A donor in a flat parabolic wire

The confinement has ω_x = 1. In effective atomic units and without spin, H = ½p² + ½x² − 1/r. Enclose E, the second level with even parity under x → −x and even parity under y → −y, in the 2D continuum.

Bounds, including intermediate ones, are rounded outwards (lower ones down, upper ones up). Gaps and percentages come from the printed numbers.

Expanded, H = H₀ − 1/r with H₀ = ½p² + ½x². Its normal modes have Ω = 1 along x, and motion along y is free. So its spectrum in the sector starts at E₀ = 0.5.

Dropping the harmonic terms leaves the Coulomb level n = 3/2, so E ≥ −2/9. Giving 0.345p² to the attraction puts its level n = 3/2 at −(2/9)/0.69. Then H₀ − 0.345p² starts at 0.5·√0.31 ≥ 0.2783. Together, E ≥ −0.0438.

To prove E ≥ ε, show that H − ε has at most one negative eigenvalue. For a share t of the kinetic energy, write H − ε = [t(p² + λ²)/2 − 1/r] + W. The bracket is diagonal in the Sturmians, which are Coulomb functions with the common exponent λ and ⟨1/r⟩ = 1. Its entries are tλn − 1, with n = radial nodes + |m| + ½, so only the first few are negative. If W ≥ 0, then W ≥ WP(PWP)⁻¹PW for any projector P (Aronszajn), and with P on a few Sturmians that leaves a finite matrix. For one function φ, with w = ⟨s, Wφ⟩ on each Sturmian s, the determinant changes sign, so that one negative eigenvalue is lifted, if ⟨φ, Wφ⟩ + Σw²/(tλn − 1) < 0. Sturmians left out of a table have w = 0.

Take t = 0.26, λ = 1.8 and ε = 0. Then H₀ − 0.13p² starts at 0.5·√0.74 ≥ 0.43011. That is at least ε + tλ²/2 = 0.4212, so W ≥ 0. For the single Sturmian φ with n, abs(m) = 3/2, 0,
  Wφ = [1.998/r − 1.62 + ½x²]φ.
The table has each operator's element between s and φ at λ = 1. By scaling, w is their sum with the weights −1.62/1.8 = −0.9 and 0.5/1.8³ ≈ 0.085734, plus 1.998 for s = φ.
s (n, abs(m)) | overlap | x² | w | tλn − 1 | w²/(tλn − 1)
1/2, 0 | −1/2 | −9/8 | 0.3535 | −0.766 | −0.1631
3/2, 0 | 3/2 | 39/8 | 1.066 | −0.298 | −3.813
5/2, 0 | −1 | −63/8 | 0.2248 | 0.17 | 0.2973
5/2, 2 | 0 | −25√3/8 | −0.4640 | 0.17 | 1.266
7/2, 0 | 0 | 45/8 | 0.4823 | 0.638 | 0.3646
7/2, 2 | 0 | 11√15/8 | 0.4566 | 0.638 | 0.3268
9/2, 0 | 0 | −3/2 | −0.1286 | 1.106 | 0.01495
9/2, 2 | 0 | −3√5/4 | −0.1438 | 1.106 | 0.01870
The last column and ⟨φ, Wφ⟩ = 1.066 add up to −0.62 < 0. That lifts one of the two negative eigenvalues, so E ≥ 0.

Now P takes all Sturmians with n ≤ N. The upper bound is Rayleigh–Ritz's in the same shells, with its own λ, and both are checked in interval arithmetic.
N | functions | λ | t | lower | upper | gap/binding | seconds, given λ
3/2 | 2 | 1.3 | 0.32 | 0.14 | 1.17 | 4.5 | 0.02
5/2 | 4 | 1.1 | 0.36 | 0.175 | 0.52 | 1.5 | 0.02
9/2 | 9 | 2 | 0.117 | 0.235 | 0.340 | 0.46 | 0.01
13/2 | 16 | 2 | 0.11 | 0.251 | 0.300 | 0.21 | 0.01
19/2 | 30 | 2 | 0.106 | 0.2607 | 0.2804 | 0.086 | 0.02
27/2 | 56 | 2 | 0.103 | 0.2675 | 0.2723 | 0.021 | 0.03
39/2 | 110 | 2.5 | 0.068 | 0.27005 | 0.27062 | 0.0025 | 0.03
55/2 | 210 | 2.5 | 0.0679 | 0.270453 | 0.2704868 | 1.5e-4 | 0.2
79/2 | 420 | 3 | 0.048 | 0.27048152 | 0.270482104 | 2.5e-6 | 0.4
101/2 | 676 | 3 | 0.048 | 0.270482048 | 0.270482063 | 6.5e-8 | 0.9
The binding energy obeys 0.229517937 ≤ E₀ − E ≤ 0.229517952, and relative gaps use its lower end. The earlier lower bounds fall short of the best upper one by 215% (free atom), 137% (shared kinetic energy) and 118% (one-function projection). For a host like ZnSe (mass 0.16, permittivity 9) the energy unit is 53.8 meV, so this level lies about 12.3 meV below E₀.

Keeping only the lowest angular momenta, at N = 55/2 and the same λ, with t searched afresh:
max abs(m) | its weight in ψ at N = 101/2 (uncertified) | lower | upper
0 | 0.4283 | −0.01 | 0.93
2 | 0.4089 | 0.216 | 0.46
4 | 0.1154 | 0.243 | 0.333
6 | 0.0329 | 0.253 | 0.295
8 | 0.0098 | 0.260 | 0.2803

The best Ritz function's moments (uncertified) are ⟨1/r⟩ ≈ 0.451, ⟨x²⟩ ≈ 0.496 and ⟨y²⟩ ≈ 12.5.

Other levels, bounded the same way:
sector | level | lower | upper | level − E ≥ | ≤
odd in x, even in y | 1 | 0.77046 | 0.77047 | 0.49997 | 0.49999
even in x, odd in y | 1 | 0.14656 | 0.14659 | −0.12393 | −0.12389
odd in x, odd in y | 1 | 1.23367 | 1.23368 | 0.96318 | 0.96320
even in x, even in y | 1 | −1.91609 | −1.91606 | −2.18658 | −2.18654

Varying a factor on the confining frequencies:
factor | E₀ | binding at least | at most
0.3 | 0.15 | 0.23654 | 0.23655
0.7 | 0.35 | 0.22909 | 0.22910
1 | 0.5 | 0.22951 | 0.22952
1.4 | 0.7 | 0.23159 | 0.23161
So the binding energy isn't monotonic in it.